A particle in a convex octagon

The vertices are A(4, 0), B(8, 0), C(10, 1), D(10, 2), E(2, 4), F(1, 4), G(0, 2) and H(0, 1). Bound the lowest eigenvalue λ of the continuum −∇² with hard walls.

Bounds are rounded outwards (lower ones down, upper ones up), and mean energies are rounded up. Gaps and errors come from the printed bounds.

Each side has a linear function d that vanishes on it, and a point's distance from it is d/|∇d|.

side | function | length | value at (3, 2) | length/distance
AB | d₁ = y | 4 | 2 | 2
BC | d₂ = 2y + 8 − x | √5 | 9 | 5/9
CD | d₃ = 10 − x | 1 | 7 | 1/7
DE | d₄ = 18 − x − 4y | 2√17 | 7 | 34/7
EF | d₅ = 4 − y | 1 | 2 | 1/2
FG | d₆ = 2x + 2 − y | √5 | 6 | 5/6
GH | d₇ = x | 1 | 3 | 1/3
HA | d₈ = x + 4y − 4 | √17 | 7 | 17/7

The area is S = 28, the perimeter P = 23.841, and the last column adds up to Q = 11.651. As d₄ + d₈ = 14, the inradius is R ≤ 14/(√17 + √17) ≤ 1.698. With j = 2.4048255… the first zero of J₀, the classical inequalities for convex regions give:

name | inequality | bound
Hersch | λ ≥ (π/2R)² | 0.8557
Makai | λ ≥ (πP/4S)² | 0.4472
Faber–Krahn | λ ≥ πj²/S | 0.6488
Pólya–Szegő | λ ≤ j²Q/2S | 1.204
Pólya | λ ≤ (πP/2S)² | 1.789

Next, |∇ψ|² = (1/10)(∂xψ + 3∂yψ)² + (1/10)(3∂xψ − ∂yψ)². The longest chords in these directions are (14/13)×(1, 3) (between E and (12/13, 10/13)) and 3×(3, −1) (between F and C). On a chord t×v, the squared derivative along v costs at least π²/t², so λ ≥ π²(169/1960 + 1/90) ≥ 0.9606.

Barta's bound is the infimum of −∇²φ/φ for a positive φ. With φ = d₁^0.3 d₂^0.6 d₃^0.6 d₄^0.9 d₅^0.1 d₆^0.8 d₇^0.2 d₈^0.7 that ratio is

0.21/d₁² + 1.2/d₂² + 0.24/d₃² + 1.53/d₄² + 0.09/d₅² + 0.8/d₆² + 0.16/d₇² + 3.57/d₈² − 0.72/(d₁d₂) + 2.16/(d₁d₄) + 0.06/(d₁d₅) + 0.48/(d₁d₆) − 1.68/(d₁d₈) − 0.72/(d₂d₃) + 7.56/(d₂d₄) + 0.24/(d₂d₅) + 3.84/(d₂d₆) + 0.24/(d₂d₇) − 5.88/(d₂d₈) − 1.08/(d₃d₄) + 1.92/(d₃d₆) + 0.24/(d₃d₇) + 0.84/(d₃d₈) − 0.72/(d₄d₅) − 2.88/(d₄d₆) + 0.36/(d₄d₇) + 21.42/(d₄d₈) − 0.16/(d₅d₆) + 0.56/(d₅d₈) − 0.64/(d₆d₇) + 2.24/(d₆d₈) − 0.28/(d₇d₈).

Exact Bernstein coefficients on 31 triangles show it to be at least 0.795. At (4.1, 1.4), where d = (1.4, 6.7, 5.9, 8.3, 2.6, 8.8, 4.1, 5.7), it is 0.7976. This bound is below Hersch's.

Crouzeix–Raviart elements prove λ₂ ≥ 1.56, so Temple's bound is mean − variance/(1.56 − mean). The trial states are d₁d₂d₃d₄d₅d₆d₇d₈ times a polynomial. The mean energy and variance below belong to the polynomial that is best for Temple, and Rayleigh's upper bound has its own.

degree | terms | mean | variance | Temple | Rayleigh | gap/Rayleigh | time
0 | 1 | 1.296 | 1.08 | no bound | 1.296 | – | 10 ms
1 | 3 | 1.194 | 1.04 | no bound | 1.182 | – | 10 ms
2 | 6 | 1.143 | 0.879 | no bound | 1.115 | – | 20 ms
4 | 15 | 1.134 | 0.669 | no bound | 1.086 | – | 30 ms
6 | 28 | 1.137 | 0.497 | no bound | 1.078 | – | 50 ms
8 | 45 | 1.1391 | 0.407 | 0.172 | 1.0742 | 84% | 80 ms

Lehmann–Goerisch with 1271 quintic finite-element functions gives 1.071174 ≤ λ ≤ 1.071176. Measured from the latter, Temple's error at degree 8 is about 300 times Rayleigh's. At E, with 166.0°, ψ grows as r^1.08, but these polynomials as r².